Weighted Anderson clusters for a spin-½ Heisenberg strip with six sites, one triangle and two pendant spins per cell

Each cell n ∈ ℤ has spins aₙ, bₙ, cₙ, dₙ, fₙ and gₙ of length ½ (ħ = 1), and

H = Σₙ [aₙ·cₙ + cₙ·fₙ + bₙ·cₙ + cₙ·dₙ + bₙ·dₙ + dₙ·gₙ + gₙ·bₙ₊₁].

Bound the ground-state energy per cell, e, by sharing each coupling among its copies in a finite cluster, equally and then optimally.

Gaps come from the printed, rounded bounds.

If the translates of K add up to H, then e is at least K's lowest level. All bounds are verified and rounded outwards. On the consecutive sites g₁, a₂, b₂, c₂, d₂, f₂, g₂ (written g₁…g₂), equal shares give

K = a₂·c₂ + c₂·f₂ + b₂·c₂ + c₂·d₂ + b₂·d₂ + d₂·g₂ + g₁·b₂.

The sectors of K begin at −2.7372 for total spin ½ (14 multiplets), −2.035 for 3/2 (14), −0.832 for 5/2 (6) and 1.75 for 7/2 (1). So e ≥ −2.738.

On d₁…g₂, equal shares give

K = a₂·c₂ + c₂·f₂ + b₂·c₂ + c₂·d₂ + b₂·d₂ + (1/2) (d₁·g₁ + d₂·g₂) + g₁·b₂.

The sectors of K begin at −2.4982 for total spin ½ (42 multiplets), −2.4982 for 3/2 (48), −2.037 for 5/2 (27), −0.814 for 7/2 (8) and 1.75 for 9/2 (1). So e ≥ −2.499.

On average the two lowest multiplets have ⟨d₁·g₁⟩ = −0.38 and ⟨d₂·g₂⟩ = −0.60. To first order, moving part of a positive coupling to a copy with a higher mean raises the mean level. Optimizing and rounding gives

K = a₂·c₂ + c₂·f₂ + b₂·c₂ + c₂·d₂ + b₂·d₂ + 0.6 d₁·g₁ + 0.4 d₂·g₂ + g₁·b₂.

The sectors of K begin at −2.485 for total spin ½, −2.485 for 3/2, −2.069 for 5/2, −0.813 for 7/2 and 1.75 for 9/2. So e ≥ −2.485. These shares leave f₁ out altogether.

Matrix-product states of bond dimension χ give e ≤ −1.921 (χ = 2), −2.361 (χ = 4), −2.402 (χ = 8), −2.408 (χ = 16), −2.409 (χ = 32) and −2.410 (χ = 48). For 14 of the 35 clusters tried, picked by their results, the table has the lower bound with equal shares, that level's total spin, and the bound with optimized shares. A gap is the distance to −2.410 as a fraction of |e| ≈ 2.410.

cluster | spins | states | equal shares | total spin | gap | optimized | gap | time
g₁…g₂ | 7 | 128 | −2.738 | ½ | 14% | −2.738 | 14% | 0.02 s
a₁…b₂ | 8 | 256 | −2.632 | degenerate | 9.2% | −2.632 | 9.2% | 0.02 s
a₁…c₂ | 9 | 512 | −2.878 | ½ | 19% | −2.632 | 9.2% | 0.07 s
b₁…d₂ | 9 | 512 | −2.955 | ½ | 23% | −2.951 | 22% | 0.05 s
c₁…f₂ | 9 | 512 | −2.878 | ½ | 19% | −2.632 | 9.2% | 0.07 s
d₁…g₂ | 9 | 512 | −2.499 | degenerate | 3.7% | −2.485 | 3.1% | 0.03 s
f₁…a₃ | 9 | 512 | −2.738 | degenerate | 14% | −2.738 | 14% | 0.02 s
g₁…b₃ | 9 | 512 | −2.499 | degenerate | 3.7% | −2.485 | 3.1% | 0.03 s
d₁…a₃ | 10 | 1024 | −2.499 | degenerate | 3.7% | −2.485 | 3.1% | 0.05 s
b₁…g₂ | 11 | 2048 | −2.808 | ½ | 17% | −2.473 | 2.6% | 0.2 s
a₁…g₂ | 12 | 4096 | −2.640 | 0 | 9.5% | −2.470 | 2.5% | 0.3 s
g₁…g₃ | 13 | 8192 | −2.552 | 3/2 | 5.9% | −2.452 | 1.7% | 0.6 s
a₁…b₃ | 14 | 16384 | −2.495 | degenerate | 3.5% | −2.452 | 1.7% | 2 s
d₁…f₃ | 14 | 16384 | −2.495 | degenerate | 3.5% | −2.452 | 1.7% | 9 s

So −2.452 ≤ e ≤ −2.410. The lower bound comes from the row d₁…f₃, whose shares are listed below. Optimized, d₁…g₂ already beats the −2.495 of 14 spins with equal shares. The cluster b₁…d₂, which cuts a₁·c₁, g₀·b₁ on the left and c₂·f₂, d₂·g₂ on the right, leaves an optimized gap of 0.541, which is 7.2 times the 0.075 of d₁…g₂, which cuts c₁·f₁, c₁·d₁, b₁·d₁ on the left and g₂·b₃ on the right.

On d₁…f₃, the rounded shares below, listed from left to right, prove e ≥ −2.452. At the optimum, some state of the lowest level gives all copies of a term one mean. The means are uncertified.

term | copies' means at equal shares (averaged over several lowest states) | new shares | common mean at the optimum | trial state
aₙ·cₙ | −0.48, −0.48 | 0.83, 0.17 | −0.479 | −0.478
cₙ·fₙ | −0.48, −0.48 | 0.83, 0.17 | −0.479 | −0.478
bₙ·cₙ | −0.14, 0.001 | 0.76, 0.24 | −0.092 | −0.095
cₙ·dₙ | −0.05, −0.12 | 0.85, 0.15 | −0.090 | −0.095
bₙ·dₙ | −0.37, −0.54 | 0.79, 0.21 | −0.386 | −0.358
dₙ·gₙ | −0.61, −0.49 | 0.2, 0.8 | −0.477 | −0.454
gₙ·bₙ₊₁ | −0.35, −0.40 | 0.44, 0.56 | −0.450 | −0.454

With coupling J on gₙ·bₙ₊₁, the cluster d₁…g₂ has these rounded best shares. The upper bounds use χ ≤ 16.

J | equal-share bound | shares of dₙ·gₙ | e ≥ | e ≤
0.25 | −2.241 | 0.25, 0.75 | −2.196 | −2.164
0.5 | −2.289 | 0.4, 0.6 | −2.279 | −2.224
1.5 | −2.803 | 0.75, 0.25 | −2.745 | −2.668
2 | −3.141 | 0.75, 0.25 | −3.050 | −2.971